Delsarte–Yudin bounds for 80 quaternionic lines on ℍP³ with the Riesz repulsion 1/√r

N = 80 lines in quaternionic 4-space act as classical particles. Unit vectors x and y have the distance r = √(1 − |⟨x,y⟩|²). The energy E sums 1/√r over all 3160 pairs, and E₀ is its minimum.

Bounds are rounded outwards (lower ones down, upper ones up). Gaps come from the printed bounds, and shares of the gap are rounded so that they add up.

With t = |⟨x,y⟩|², a pair has f(t) = 1/(1 − t)^(1/4). The zonal polynomials of ℍP³ are P₁ = (4t − 1)/3, P₂ = (15t² − 9t + 1)/7, P₃ = (55t³ − 55t² + 15t − 1)/14, P₄ = (1001t⁴ − 1430t³ + 660t² − 110t + 5)/126, … By the addition theorem, each structure factor S_k = 1 + (1/40) Σ_pairs P_k(t) is a sum of squares. For h = Σ c_k P_k,
E = 3200 c₀ − 40 h(1) + Σ_pairs (f − h) + 40 Σ_(k≥1) c_k S_k,
so E₀ ≥ 3200 c₀ − 40 h(1) if h ≤ f and c₁, c₂, … ≥ 0.

Where should h touch f? The uniform moments are ⟨t^j⟩ = 1/4, 1/12, 1/30, … If S₁ to S_m vanished, a particle's 79 partners would have Σ t^j = 80⟨t^j⟩ − 1 = 19, 17/3, 5/3, … up to j = m. Rule m, the Gauss or Radau quadrature for these sums, puts w partners at each root t of a polynomial. As f's derivatives are nonnegative, its Hermite interpolant there is an h ≤ f. Each has c_k ≥ 0, and proves E₀ ≥ 40 Σ w f. The last column is the rule's own 1 + Σ w P_(m+1)(t), which no real configuration can make negative. All entries are calculated from the unrounded t and w.
m | polynomial | t (w) | f(t) | lower bound | S_(m+1)
1 | 79t − 19 | 0.241 (79) | 1.071 | 3384.9 | −2.4
2 | t(57t − 17) | 0 (15.29), 0.298 (63.71) | 1.000, 1.093 | 3395.918 | 0.092
At m = 3, 195t² − 54t − 1 has a root outside (0, 1). Rule 2 has S₄ = 2.1, S₅ = 0.45, S₆ = 1.2, S₇ = 0.92, S₈ = 1.1, and nothing negative up to k = 14, so by duality those degrees add nothing.

For an explicit h of degree 2, round the nodes to 0, 0.3, 0.3 (doubled where h is tangent). Calculated unrounded and shown to 6 decimals, f's divided differences are
order 0: 1, 1.093265, 1.093265
order 1: 0.310884, 0.390452
order 2: 0.265227
h = 1 + 0.310884t + 0.265227t(t − 0.3)
= 1 + 0.231316t + 0.265227t²
= 1.079931 + 0.292839 P₁ + 0.123773 P₂.
Here f − h = t(t − 0.3)² f⁽³⁾(ξ)/6 ≥ 0, h(1) = 1.496543 and E₀ ≥ 3395.91.

The best of 183 numerical descents has, numerically, 80 inequivalent sites, with t from 0.0003 to 0.404. Its verified energy gives 3395.918 ≤ E₀ ≤ 3396.618. Random positions average 3419.52, so the correlation energy (the amount that the upper bound saves) is 22.90. Relative to the correlation energy, the gap is 51% at degree 1 and 3.1% at 2.

Of the remaining gap of 0.700, Σ (f − h) supplies 95.2% (all shares are uncertified, and from unrounded values). Here the trial's pairs are assigned to the relaxed optimum's nearest shell in t:
r | partners, relaxed | partners, trial | share of gap
0.838 | 63.7 | 62.4 | 62.2%
1.000 | 15.3 | 16.6 | 33.0%
The S_k supply 4.8%. Forbidding P_k at degree 2 adds the last column to the relative gap. A 0 means zero within the solvers' tolerance.
k | c_k | relaxed S_k | trial S_k | share of gap | loss
1 | 0.293 | 0 | 4.2×10⁻⁵ | 0.1% | 1000%
2 | 0.123 | 0 | 0.0067 | 4.7% | 48%

No slack term can exceed the gap, so a ground state has every r ≥ 0.21 (by interval bounds on the last f − h; the trial's least is 0.772) and S₁ ≤ 0.700/(40c₁) ≤ 0.060.